Consistent marginals for the spin-1 XX chain with single-ion anisotropy

Each site n ∈ ℤ has a spin Sₙ of length 1 (ħ = 1), and

H = Σₙ [SˣₙSˣₙ₊₁ + SʸₙSʸₙ₊₁ + 2 (Sᶻₙ)²].

Bound the ground-state energy per site, e, by requiring a cluster's density matrix to look translation invariant.

Gaps and percentages come from the printed, rounded numbers.

On S₁…S₄, sharing each term equally among its copies gives

K = (1/3) (Sˣ₁Sˣ₂ + Sʸ₁Sʸ₂ + Sˣ₂Sˣ₃ + Sʸ₂Sʸ₃ + Sˣ₃Sˣ₄ + Sʸ₃Sʸ₄) + (1/2) [(Sᶻ₁)² + (Sᶻ₂)² + (Sᶻ₃)² + (Sᶻ₄)²],

whose translates add up to H. The lowest sectors of K begin at −0.55142 for total Sᶻ = 0 (19 states), −0.314 for ±1 (16) and 0.183 for ±2 (10). So e ≥ −0.5515 (bounds are verified and rounded outwards). Averaged over translations, the true state has the same reduced density matrix (marginal) on S₁S₂S₃ and S₂S₃S₄, and minimizing ⟨K⟩ under that condition raises the bound to −0.4950. To see what matters, each row below requires one more operator to have the same mean on all its copies in the cluster. Each was picked for its gain and simplicity, from up to 13 tried at that step.

operator | copies' means in the previous optimal density matrix | e ≥ | part of the full gain so far
(Sᶻₙ)² | 0.14, 0.23, 0.23, 0.14 | −0.5152 | 64%
SˣₙSˣₙ₊₁ + SʸₙSʸₙ₊₁ | −1.00, −0.75, −1.00 | −0.4950 | 100%

The multipliers of these conditions add terms that cancel between translates. Rounded, they give the certificate

K′ = 0.25 (Sˣ₁Sˣ₂ + Sʸ₁Sʸ₂) + 0.5 (Sˣ₂Sˣ₃ + Sʸ₂Sʸ₃) + 0.25 (Sˣ₃Sˣ₄ + Sʸ₃Sʸ₄) + 0.05 (Sᶻ₁)² + 0.95 (Sᶻ₂)² + 0.95 (Sᶻ₃)² + 0.05 (Sᶻ₄)².

The lowest sectors of K′ begin at −0.4954 for total Sᶻ = 0, −0.434 for ±1 and −0.272 for ±2. So e ≥ −0.4954. The last row's −0.4950 uses the multipliers before rounding, in a separate certificate.

On S₁…S₅, equal shares give −0.5270, and equal marginals on S₁…S₄ and S₂…S₅ give −0.4727.

operator | copies' means in the previous optimal density matrix | e ≥ | part of the full gain so far
(Sᶻₙ)² | 0.13, 0.22, 0.22, 0.22, 0.13 | −0.4956 | 58%
SˣₙSˣₙ₊₁ + SʸₙSʸₙ₊₁ | −0.99, −0.79, −0.79, −0.99 | −0.4727 | 100%

Rounded, the multipliers of these conditions give

K″ = 0.15 (Sˣ₁Sˣ₂ + Sʸ₁Sʸ₂) + 0.35 (Sˣ₂Sˣ₃ + Sʸ₂Sʸ₃) + 0.35 (Sˣ₃Sˣ₄ + Sʸ₃Sʸ₄) + 0.15 (Sˣ₄Sˣ₅ + Sʸ₄Sʸ₅) + 0.05 (Sᶻ₁)² + 0.5 (Sᶻ₂)² + 0.9 (Sᶻ₃)² + 0.55 (Sᶻ₄)².

The lowest sectors of K″ begin at −0.4739 for total Sᶻ = 0, −0.444 for ±1 and −0.353 for ±2. So e ≥ −0.4739. The last row's −0.4727 uses the multipliers before rounding, in a separate certificate.

Matrix-product states of bond dimension χ give e ≤ −0.371 (χ = 2), −0.444 (χ = 4) and −0.446 (χ = 8 to 32). The best product state found has −0.250, so the correlation energy is about 0.196. The table's three lower bounds impose no condition, equal means for the terms of H, and equal marginals. The gap from the third to −0.446 is given relative to the correlation energy.

cluster | states | no condition | terms of H | marginals | gap | time
S₁S₂ | 9 | −0.733 | −0.733 | −0.733 | 146% | 0.4 s
S₁S₂S₃ | 27 | −0.598 | −0.549 | −0.549 | 53% | 0.06 s
S₁…S₄ | 81 | −0.5515 | −0.4950 | −0.4950 | 25% | 0.09 s
S₁…S₅ | 243 | −0.5270 | −0.4727 | −0.4727 | 14% | 0.3 s

Hence −0.4727 ≤ e ≤ −0.446. The lower bound comes from the marginals on S₁…S₅, by a separate certificate that is not printed. On S₁…S₅, operators outside H add nothing to the digits of −0.4727.

uncertified mean | optimum on 4 spins | on 5 | trial state
SˣₙSˣₙ₊₁ + SʸₙSʸₙ₊₁ | −0.899 | −0.867 | −0.800
(Sᶻₙ)² | 0.202 | 0.197 | 0.177

The optimum has entropy under 0.01 bits on S₁…S₄ but 0.93 on S₁S₂S₃, a drop that no translation-invariant state can have. On S₁…S₅ the drop is 0.91 bits.

With coefficient g on O = (Sᶻₙ)², equal marginals within S₁…S₅ and freshly optimized trial states with χ ≤ 16 give:

g | e ≥ | e ≤ | product state | gap | ⟨O⟩ at the optimum | in the trial state
0.5 | −0.929 | −0.890 | −0.766 | 31% | 0.413 | 0.418
1 | −0.740 | −0.699 | −0.563 | 30% | 0.341 | 0.341
2 | −0.4727 | −0.446 | −0.250 | 14% | 0.197 | 0.177
3 | −0.328 | −0.316 | −0.063 | 4.7% | 0.105 | 0.095
4 | −0.2472 | −0.2424 | 0.0000 | 2.0% | 0.061 | 0.057